Anticommutation bounds for the Ising–Dzyaloshinskii–Moriya model on a square pyramid

With Pauli matrices X, Y, Z on 5 sites, H is the sum of
2ZᵢZⱼ + XᵢYⱼ − YᵢXⱼ on i–j = 1–2, 1–4, 1–5, 2–3, 2–5, 3–4, 3–5, 4–5
Bound its lowest eigenvalue E₀.

Bounds, including those on the stars' eigenvalues, are rounded outwards (lower ones down, upper ones up). Percentages come from the printed bounds.

The 24 terms alone give E₀ ≥ −8×2 − 16×1 = −32. If strings P anticommute in pairs, (Σ cP)² = Σ c². Split H into such groups, and add up their minima:
  2Z₁Z₂ − Y₁X₅ + X₂Y₅ ≥ −√6
  X₁Y₂ − Y₁X₄ + 2Z₁Z₅ ≥ −√6
  −Y₁X₂ + 2Z₂Z₃ − Y₂X₅ ≥ −√6
  2Z₁Z₄ + X₁Y₅ − Y₄X₅ ≥ −√6
  X₁Y₄ + 2Z₃Z₄ + X₄Y₅ ≥ −√6
  X₂Y₃ + 2Z₂Z₅ + X₃Y₅ ≥ −√6
  −Y₂X₃ − Y₃X₄ + 2Z₃Z₅ ≥ −√6
  X₃Y₄ − Y₃X₅ + 2Z₄Z₅ ≥ −√6
So E₀ ≥ −8×√6 ≥ −19.596.

Or split H into stars, each with half of each of one site's bonds. Their lowest eigenvalues are at least −3.646 for {1,2,3,4} and −4.606 for {5}, so E₀ ≥ −19.19.

From above, take a stabilizer state with Z₁Z₂ = Z₁Z₄ = Z₂Z₃ = Z₂Z₅ = −1. Then Z₃Z₄ = Z₁Z₂·Z₁Z₄·Z₂Z₃ = −1, Z₄Z₅ = Z₁Z₂·Z₁Z₄·Z₂Z₅ = −1, Z₁Z₅ = Z₁Z₂·Z₂Z₅ = +1 (frustrated) and Z₃Z₅ = Z₂Z₃·Z₂Z₅ = +1 (frustrated). The other 16 terms average 0, as each anticommutes with one of these (X₁Y₂ with Z₁Z₄, Y₁X₂ with Z₁Z₄, X₁Y₄ with Z₁Z₂, Y₁X₄ with Z₁Z₂, X₁Y₅ with Z₁Z₂, Y₁X₅ with Z₁Z₂, X₂Y₃ with Z₁Z₂, Y₂X₃ with Z₁Z₂, …). So E₀ ≤ −6×2 + 2×2 = −8.

Diagonalization certifies −11.95242 ≤ E₀ ≤ −11.95241. Relative to that upper bound, the groups are 64% off, the stars 61% and the stabilizer state 33%. A moment bound minimizes ⟨H⟩ requiring only ⟨O†O⟩ ≥ 0, for O in the span of 1 and:
  the 15 single Paulis (50 moments after symmetry): E₀ ≥ −20.755, 74% off
  the 24 terms, knowing only which anticommute (Lovász): E₀ ≥ −18.996, 59% off
  the terms, with their true products (121 moments): E₀ ≥ −13.190, 10% off
  + all strings on a site or bond (255 moments): E₀ ≥ −12.468, 4.3% off
  + products of touching terms (255 moments, 0.3 s): E₀ ≥ −11.95242, <0.001% off
  + products of any two terms (255 moments, 1 s): E₀ ≥ −11.95242, <0.001% off

Uncertified means of each type of term:
term | Lovász | last relaxation | a ground state
ZZ | −0.843 | −0.350 | −0.351
XY | −0.345 | −0.396 | −0.396
YX | 0.345 | 0.396 | 0.396